Building Bazley's bound for ¹A₁ and ³B₂ in LiH₂³⁺ (isosceles triangle with apex angle 120°, R = 1.25 bohr)

Two electrons move in the continuum around fixed nuclei: H(1) and H(2) are each a distance R from Li, at an angle of 120°, where R = 1.25. In atomic units Ĥ = h₁ + h₂ + 1/r₁₂, with h = −∇²/2 − 1/r_H(1) − 3/r_Li − 1/r_H(2). Energies omit the nuclear repulsion, 2·3/1.25 + 1/2.165 ≈ 5.262. The point group is C2v, with H(1) at (0, 1.08, −0.38), Li at (0, 0, 0.25) and H(2) at (0, −1.08, −0.38). In each of the sectors ¹A₁ (totally symmetric) and ³B₂ (transforming like y), the levels are E₀ ≤ E₁ ≤ …, with each multiplet counted once. Which configurations carry the lower bound on E₀?

Bounds are rounded outwards (lower ones down, upper ones up). Gaps and percentages come from the printed numbers.

The states of h below −0.6 are counted by the eigenvalues above 1 of its Birman–Schwinger kernel. Expanding that in 1950 Sturmians, with a bound on the rest, shows that eigenvalue number 31 is at most 0.936, so there are only 30: 13×a₁ + 7×b₂ + 7×b₁ + 3×a₂. Gaussian orbitals |i⟩ approximate those, and 6×a₁ + 3×b₂ + 3×b₁ + a₂ more, marked °, allow for correlation. Bounds on their residuals prove h ≥ Σ eᵢ|i⟩⟨i| − 0.6(1 − P), where P projects on all 43. These are the main ones used below, with their radius about the centre of charge, their mean inverse distance from each kind of centre (which shows where they sit) and their e:

orbital | √⟨r²⟩ | ⟨1/r_H(1)⟩ | ⟨1/r_Li⟩ | e
1a₁ | 0.618 | 0.82 | 2.99 | −6.113
1b₂ | 1.36 | 1.02 | 0.90 | −2.860
2a₁ | 1.39 | 0.92 | 1.01 | −2.726
3a₁ | 1.8 | 0.56 | 0.89 | −2.146
4a₁ | 2.2 | 0.62 | 0.55 | −1.487
2b₂ | 2.2 | 0.58 | 0.58 | −1.442
3b₂ | 3.0 | 0.45 | 0.46 | −1.273
7a₁ | 3.6 | 0.33 | 0.44 | −1.077
7b₂ | 5.3 | 0.26 | 0.27 | −0.727
13a₁ | 6.1 | 0.21 | 0.26 | −0.645
15a₁° | 3.3 | 0.53 | 0.72 | −0.187
9b₂° | 2.6 | 0.91 | 0.93 | −0.105
10b₂° | 1.5 | 1.32 | 1.09 | 0.250
19a₁° | 1.1 | 0.84 | 3.86 | 3.447

Without repulsion a configuration has its bare energy, the sum of its e. A state with an electron outside P is only known to lie above −6.113 − 0.6 = −6.713, a ceiling on every bound from these orbitals. Bazley's projection restores part of the repulsion: by Cauchy–Schwarz, 1/r₁₂ is at least the operator that is (Q r₁₂ Q)⁻¹ on a set Q of configurations and 0 elsewhere, so that replacement lowers every level. A bound is set either by an eigenvalue of the matrix inside Q or by something left outside. Q starts from the lowest configuration. Each later step adds the lowest one outside if that holds the bound down, and otherwise the one that gains most at that step. The first few give a certificate: with their bare energies D on a diagonal and a rounded matrix M ≥ Q r₁₂ Q, completing squares in D + M⁻¹ − x leaves as many negative ones as there are eigenvalues below x. That is done with the exact M⁻¹ and shown rounded, without terms under 0.0005, and rounding M and x can leave it a little below the table's row for the same configurations. The conclusions use each table's last row, and not these short certificates.

¹A₁ has 19·20/2 (a₁⊗a₁) + 10·11/2 (b₂⊗b₂) + 10·11/2 (b₁⊗b₁) + 4·5/2 (a₂⊗a₂) = 310 configurations. From above, 128 correlated Gaussians give −10.5093, which leaves 1.7167 to recover from bare (1a₁)².

added to Q | its bare energy | bound set by | E₀ ≥ | recovered
(1a₁)² | −6.113 − 6.113 = −12.226 | Q's matrix | −10.859 | 79.6%
1a₁ 2a₁ | −6.113 − 2.726 = −8.839 | Q's matrix | −10.826 | 81.6%
1a₁ 3a₁ | −6.113 − 2.146 = −8.259 | Q's matrix | −10.803 | 82.9%
1a₁ 19a₁° | −6.113 + 3.447 = −2.666 | Q's matrix | −10.781 | 84.2%
1a₁ 15a₁° | −6.113 − 0.187 = −6.300 | Q's matrix | −10.771 | 84.8%
1a₁ 7a₁ | −6.113 − 1.077 = −7.190 | Q's matrix | −10.759 | 85.5%
1a₁ 13a₁ | −6.113 − 0.645 = −6.758 | Q's matrix | −10.748 | 86.1%
all 310 |  | Q's matrix | −10.621 | 93.5%

For the first three, with x = −10.805:

rows of M | rows of M⁻¹, to four decimals | diagonal of D + M⁻¹ − x
0.732  −0.182  −0.165 | 1.4389  0.1716  0.1338 | 0.0179
−0.182  1.422  0.134 | 0.1716  0.7293  −0.0433 | 2.6953
−0.165  0.134  1.603 | 0.1338  −0.0433  0.6412 | 3.1872

The quadratic form is about 3.187(v₃ + 0.042v₁ − 0.014v₂)² + 2.695(v₂ + 0.064v₁)² + 0.0012v₁². Outside Q nothing is below 1a₁ 4a₁ at −7.600, so E₀ ≥ −10.805, against the table's −10.803.

³B₂ has 19·10 (a₁⊗b₂) + 10·4 (b₁⊗a₂) = 230 configurations. From above, 256 correlated Gaussians give −8.2104, which leaves 0.7626 to recover from bare 1a₁ 1b₂.

added to Q | its bare energy | bound set by | E₀ ≥ | recovered
1a₁ 1b₂ | −6.113 − 2.860 = −8.973 | Q's matrix | −8.292 | 89.3%
1a₁ 3b₂ | −6.113 − 1.273 = −7.386 | Q's matrix | −8.279 | 91.0%
1b₂ 3a₁ | −2.860 − 2.146 = −5.006 | Q's matrix | −8.273 | 91.8%
1a₁ 9b₂° | −6.113 − 0.105 = −6.218 | Q's matrix | −8.267 | 92.6%
1a₁ 7b₂ | −6.113 − 0.727 = −6.840 | Q's matrix | −8.260 | 93.5%
1b₂ 2a₁ | −2.860 − 2.726 = −5.586 | Q's matrix | −8.256 | 94.0%
1a₁ 10b₂° | −6.113 + 0.250 = −5.863 | Q's matrix | −8.254 | 94.3%
all 230 |  | Q's matrix | −8.222 | 98.5%

For the first three, with x = −8.274:

rows of M | rows of M⁻¹, to four decimals | diagonal of D + M⁻¹ − x
1.468  −0.327  −0.187 | 0.7061  0.0791  0.0569 | 0.0071
−0.327  2.879  0.055 | 0.0791  0.3564  −0.0021 | 1.2444
−0.187  0.055  2.244 | 0.0569  −0.0021  0.4504 | 3.7184

The quadratic form is about 3.718(v₃ + 0.015v₁ − 0.001v₂)² + 1.244(v₂ + 0.064v₁)² + 0.0012v₁². Outside Q nothing is below 1a₁ 2b₂ at −7.555, so E₀ ≥ −8.274, against the table's −8.273.

Taking out of the full Q every configuration with an orbital of one symmetry lowers the bounds by:

orbitals | ¹A₁ | ³B₂
a₁ | 1.605 (to bare (1a₁)²) | 0.751 (to bare 1a₁ 1b₂)
b₂ | 0.022 | 0.751 (to bare 1a₁ 1b₂)
b₁ | 0.023 | 0.003
a₂ | under 0.001 | 0.003

The full bounds took 150 s. In the vector that attains each (uncertified), the slack comes from the projected repulsion and from replacing h by e. Those two parts reach from the unrounded bound up to that vector's own true energy, and so need not add up to the gap to the Gaussians' upper bound. That gap is also given relative to the ionization energy (the ion's ground energy, from a separate trial function, less this level's upper bound: −6.112 + 10.509 = 4.397 for ¹A₁, −6.112 + 8.210 = 2.098 for ³B₂).

sector | leading weights | true − projected repulsion | ⟨h₁ + h₂⟩ − bare | gap
¹A₁ | (1a₁)² 0.979, 1a₁ 2a₁ 0.0097, 1a₁ 3a₁ 0.0054 | 1.6313 − 1.5126 = 0.1187 | 0.0067 | 0.1117 (2.5%)
³B₂ | 1a₁ 1b₂ 0.984, 1a₁ 3b₂ 0.0090, 1a₁ 2b₂ 0.0016 | 0.7282 − 0.7207 = 0.0075 | 0.0061 | 0.0116 (0.55%)